An angle-dependent inverse-square term in three dimensions

(a) In polar coordinates in three dimensions, let K = −∇² + 16r² + V(θ)/r² with V = −6 cos θ + 4 cos²θ (ħ²/2m = 1). Decide whether K is bounded below on states with L_z = 1, and if so enclose its lowest energy E₀ there.
(b) As in (a), with V = −10 cos θ + 4 cos²θ.
(c) As in (a), with V = −16 cos θ + 4 cos²θ.

Bounds are rounded outwards (lower ones down, upper ones up). Gaps and percentages come from the rounded numbers as printed.

(a) Let Λ be the lowest level with L_z = 1 of the angular operator H = L² + V. The radial problem has Λ/r², so by Hardy's inequality K is bounded below in this sector if Λ > −1/4, and not if Λ < −1/4. Writing ψ = f(θ) sin θ e^(iϕ) turns H into −Δ + V on f, where Δf = f″ + 3f′ cot θ, with weight sin³θ, and V gains the constant 2. With c = cos θ ∈ [−1, 1] and the constant 2 included, V = 4c² − 6c + 2.

For real W(θ), integrating ‖f′ + Wf‖² by parts gives H = A†A + U, with A = d/dθ + W and U = V + div W − W², where div W = W′ + 3W cot θ. As A†A ≥ 0, Λ ≥ inf U, and a number lies under U if the difference can be written with no negative term. With W = (bc + a) sin θ, U = b²c⁴ + 2abc³ + (a² − b² + 5b + 4)c² + (−2ab + 4a − 6)c − a² − b + 2, and inf U is largest near a = 1.06 and b = −0.679. For W = (53/50 − 17c/25) sin θ,
  div W = −17c²/5 + 106c/25 + 17/25 and W² = −289c⁴/625 + 901c³/625 − 1653c²/2500 − 901c/625 + 2809/2500
  U = 289c⁴/625 − 901c³/625 + 3153c²/2500 − 199c/625 + 3891/2500
  U − 38/25 = (1 − c)[(c − 1/6)²(1547/1875 − 289c/625) + (11c/1875 + 91/6750)] ≥ 0
so Λ ≥ 38/25 = 1.52.

Take f = 1 + c + c²/8, so that f′ = (−c/4 − 1) sin θ. Averaging over the normalized measure, ⟨cⁿ⁺²⟩/⟨cⁿ⟩ = (n + 1)/(n + 5) and odd moments vanish, so ⟨c²⟩ = 1/5, ⟨c⁴⟩ = 3/35 and ⟨c⁶⟩ = 1/21. Then
  norm = ⟨c⁴/64 + c³/4 + 5c²/4 + 2c + 1⟩ = 3/2240 + 1/4 + 1 = 2803/2240
  kinetic = ⟨−c⁴/16 − c³/2 − 15c²/16 + c/2 + 1⟩ = −3/560 − 3/16 + 1 = 113/140
  potential = ⟨c⁶/16 + 29c⁵/32 + 113c⁴/32 + c³ − 11c²/2 − 2c + 2⟩ = 1/336 + 339/1120 − 11/10 + 2 = 4051/3360
and Λ ≤ (113/140 + 4051/3360)/(2803/2240) = 13526/8409 < 1.609.

So K is bounded below in this sector. Its Friedrichs extension has E₀ = 8(1 + √(Λ + 1/4)), which increases with Λ: E₀ ≥ 8(1 + √(177/100)) = 8 + 4√177/5 > 18.643 and E₀ ≤ 8(1 + √(62513/33636)) < 18.907.

So 18.643 ≤ E₀ ≤ 18.907, a gap of 1.4% of E₀ itself. Numerically (uncertified) E₀ ≈ 18.8864. On the same scale the lower bound misses it by 1.3%, and the upper by 0.11%.

(b) With c = cos θ ∈ [−1, 1] and the constant 2 included, V = 4c² − 10c + 2.

With W = (bc + a) sin θ, U = b²c⁴ + 2abc³ + (a² − b² + 5b + 4)c² + (−2ab + 4a − 10)c − a² − b + 2, and inf U is largest near a = 1.65 and b = −0.690. For W = (49/30 − 2c/3) sin θ,
  div W = −10c²/3 + 98c/15 + 2/3 and W² = −4c⁴/9 + 98c³/45 − 667c²/300 − 98c/45 + 2401/900
  U = 4c⁴/9 − 98c³/45 + 289c²/100 − 58c/45 − 1/900
  U + 3/16 = (c − 7/20)²[(1 − c)(64/45 − 4c/9) + 757/7800] + (1/104)(c + 17/100)² ≥ 0
so Λ ≥ −3/16 > −0.188.

Take f = 1 + 7c/4 + 7c²/8, so that f′ = (−7c/4 − 7/4) sin θ. Averaging over the normalized measure, ⟨cⁿ⁺²⟩/⟨cⁿ⟩ = (n + 1)/(n + 5) and odd moments vanish, so ⟨c²⟩ = 1/5, ⟨c⁴⟩ = 3/35 and ⟨c⁶⟩ = 1/21. Then
  norm = ⟨49c⁴/64 + 49c³/16 + 77c²/16 + 7c/2 + 1⟩ = 21/320 + 77/80 + 1 = 649/320
  kinetic = ⟨−49c⁴/16 − 49c³/8 + 49c/8 + 49/16⟩ = −21/80 + 49/16 = 14/5
  potential = ⟨49c⁶/16 + 147c⁵/32 − 315c⁴/32 − 28c³ − 171c²/8 − 3c + 2⟩ = 7/48 − 27/32 − 171/40 + 2 = −1427/480
and Λ ≤ (14/5 − 1427/480)/(649/320) = −166/1947 < −0.085.

So K is bounded below in this sector. Its Friedrichs extension has E₀ = 8(1 + √(Λ + 1/4)), which increases with Λ: E₀ ≥ 8(1 + √(1/16)) = 10 and E₀ ≤ 8(1 + √(1283/7788)) < 11.248.

So 10.000 ≤ E₀ ≤ 11.248, a gap of 11% of E₀ itself. Numerically (uncertified) E₀ ≈ 11.2189. On the same scale the lower bound misses it by 11%, and the upper by 0.26%.

(c) With c = cos θ ∈ [−1, 1] and the constant 2 included, V = 4c² − 16c + 2.

With W = (bc + a) sin θ, U = b²c⁴ + 2abc³ + (a² − b² + 5b + 4)c² + (−2ab + 4a − 16)c − a² − b + 2, and inf U is largest near a = 2.39 and b = −0.748. For W = (12/5 − 19c/25) sin θ,
  div W = −19c²/5 + 48c/5 + 19/25 and W² = −361c⁴/625 + 456c³/125 − 3239c²/625 − 456c/125 + 144/25
  U = 361c⁴/625 − 456c³/125 + 3364c²/625 − 344c/125 − 3
  U + 2767/800 = (c − 5/12)²[(1 − c)(9709/3750 − 361c/625) + 191/3600] + (1/900)(c − 5/24)² ≥ 0
so Λ ≥ −2767/800 > −3.459.

Take f = 1 + 3c + 5c²/2, so that f′ = (−5c − 3) sin θ. Averaging over the normalized measure, ⟨cⁿ⁺²⟩/⟨cⁿ⟩ = (n + 1)/(n + 5) and odd moments vanish, so ⟨c²⟩ = 1/5, ⟨c⁴⟩ = 3/35 and ⟨c⁶⟩ = 1/21. Then
  norm = ⟨25c⁴/4 + 15c³ + 14c² + 6c + 1⟩ = 15/28 + 14/5 + 1 = 607/140
  kinetic = ⟨−25c⁴ − 30c³ + 16c² + 30c + 9⟩ = −15/7 + 16/5 + 9 = 352/35
  potential = ⟨25c⁶ − 40c⁵ − 343c⁴/2 − 170c³ − 64c² − 4c + 2⟩ = 25/21 − 147/10 − 64/5 + 2 = −1021/42
and Λ ≤ (352/35 − 1021/42)/(607/140) = −5986/1821 < −3.287.

So −3.459 ≤ Λ ≤ −3.287, a gap of 5.5% of Λ's distance from the Hardy limit (3.12). Numerically (uncertified) Λ ≈ −3.3744. On the same scale the lower bound misses it by 2.7%, and the upper by 2.8%. As Λ < −1/4, K is unbounded below: shrinking a state sends its energy to −∞.